A particle on a graph of seven sites and nine bonds with three leads

A particle hops with amplitude −1 along the bonds 1–2, 1–3, 2–4, 2–5, 3–5, 3–6, 4–5, 5–6, 5–7, and along semi-infinite chains: one at site 1, one at site 2 and one at site 4. The graph's sites have energies ε, and the chains' sites 0. Is the bottom of the spectrum, E₀, a bound state below the band edge −2?
  (a) ε = (0, 0, 0, 0, 0, 0, 0)
  (b) ε = (0, 0, 1, 1, 0, 0, 1)
  (c) ε = (0, 0, 0, 0, 0, −1, −1)
  (d) ε = (0, 1, 1, 0, 0, 0, 2)

Bounds are rounded outwards (lower ones down, upper ones up). Percentages come from the rounded numbers as printed.

(a) No hopping is positive, so for any positive ψ, H minus the ratios Hψ/ψ is a sum of squares. The least ratio is therefore a lower bound, even if ψ is not normalizable. Let ψ change by a factor x with each step out along a chain, where the ratio is then −x − 1/x. With x = 3/8 and ψ = (15, 22, 19, 18, 27, 15, 9), Hψ on the graph is
  −22 − 19 − 45/8 = −373/8, −15 − 18 − 27 − 33/4 = −273/4, −15 − 27 − 15 = −57, −22 − 27 − 27/4 = −223/4, −22 − 19 − 18 − 15 − 9 = −83, −19 − 27 = −46, −27
The least ratio is −373/120 there and −73/24 outside, so E₀ ≥ −373/120 ≥ −3.1084.

For an upper bound, take x = 1/3 and ψ = (4, 6, 5, 5, 7, 4, 2). A chain at site i has the amplitudes ψᵢx, ψᵢx², …, which add ψᵢ²x²/(1 − x²) to the squared norm and −2ψᵢ²x/(1 − x²) to the energy. Over the chains Σψᵢ² = 77, so ⟨H⟩ = [−2(24 + 20 + 30 + 42 + 35 + 20 + 35 + 28 + 14) − 77·(3/4)]/[171 + 77·(1/8)] = −886/289 ≤ −3.0657. As that is below −2, the particle binds.

Hence −3.1084 ≤ E₀ ≤ −3.0657, a gap of 4.0% of the trial state's binding energy (3.0657 − 2 = 1.0657). Numerically (uncertified) E₀ ≈ −3.0703, so the lower bound has 89% of the slack.

(b) With x = 3/7 and ψ = (16, 24, 15, 15, 27, 15, 7), Hψ is
  −24 − 15 − 48/7 = −321/7, −16 − 15 − 27 − 72/7 = −478/7, 15 − 16 − 27 − 15 = −43, 15 − 24 − 27 − 45/7 = −297/7, −24 − 15 − 15 − 15 − 7 = −76, −15 − 27 = −42, 7 − 27 = −20
The least ratio is −43/15 there and −58/21 outside, so E₀ ≥ −43/15 ≥ −2.8667.

For an upper bound, take x = 2/5 and ψ = (4, 6, 4, 4, 7, 4, 2). Over the chains Σψᵢ² = 68, so ⟨H⟩ = [−2(24 + 16 + 24 + 42 + 28 + 16 + 28 + 28 + 14) + 16 + 16 + 4 − 68·(20/21)]/[153 + 68·(4/21)] = −9844/3485 ≤ −2.8246. As that is below −2, the particle binds.

Hence −2.8667 ≤ E₀ ≤ −2.8246, a gap of 5.1% of the trial state's binding energy (2.8246 − 2 = 0.8246). Numerically E₀ ≈ −2.8277, so the lower bound has 93% of the slack.

(c) With x = 3/8 and ψ = (15, 22, 21, 18, 30, 23, 14), Hψ is
  −22 − 21 − 45/8 = −389/8, −15 − 18 − 30 − 33/4 = −285/4, −15 − 30 − 23 = −68, −22 − 30 − 27/4 = −235/4, −22 − 21 − 18 − 23 − 14 = −98, −23 − 21 − 30 = −74, −14 − 30 = −44
The least ratio is −49/15 there and −73/24 outside, so E₀ ≥ −49/15 ≥ −3.2667.

For an upper bound, take x = 1/3 and ψ = (4, 6, 6, 5, 8, 6, 4). Over the chains Σψᵢ² = 77, so ⟨H⟩ = [−2(24 + 24 + 30 + 48 + 48 + 36 + 40 + 48 + 32) − 36 − 16 − 77·(3/4)]/[229 + 77·(1/8)] = −6158/1909 ≤ −3.2257. As that is below −2, the particle binds.

Hence −3.2667 ≤ E₀ ≤ −3.2257, a gap of 3.3% of the trial state's binding energy (3.2257 − 2 = 1.2257). Numerically E₀ ≈ −3.2307, so the lower bound has 88% of the slack.

(d) With x = 3/7 and ψ = (15, 19, 16, 20, 28, 16, 6), Hψ is
  −19 − 16 − 45/7 = −290/7, 19 − 15 − 20 − 28 − 57/7 = −365/7, 16 − 15 − 28 − 16 = −43, −19 − 28 − 60/7 = −389/7, −19 − 16 − 20 − 16 − 6 = −77, −16 − 28 = −44, 12 − 28 = −16
The least ratio is −389/140 there and −58/21 outside, so E₀ ≥ −389/140 ≥ −2.7786.

For an upper bound, take x = 3/7 and ψ = (5, 6, 5, 7, 9, 5, 2). Over the chains Σψᵢ² = 110, so ⟨H⟩ = [−2(30 + 25 + 42 + 54 + 45 + 25 + 63 + 45 + 18) + 36 + 25 + 8 − 110·(21/20)]/[245 + 110·(9/40)] = −2962/1079 ≤ −2.7451. As that is below −2, the particle binds.

Hence −2.7786 ≤ E₀ ≤ −2.7451, a gap of 4.5% of the trial state's binding energy (2.7451 − 2 = 0.7451). Numerically E₀ ≈ −2.7485, so the lower bound has 90% of the slack.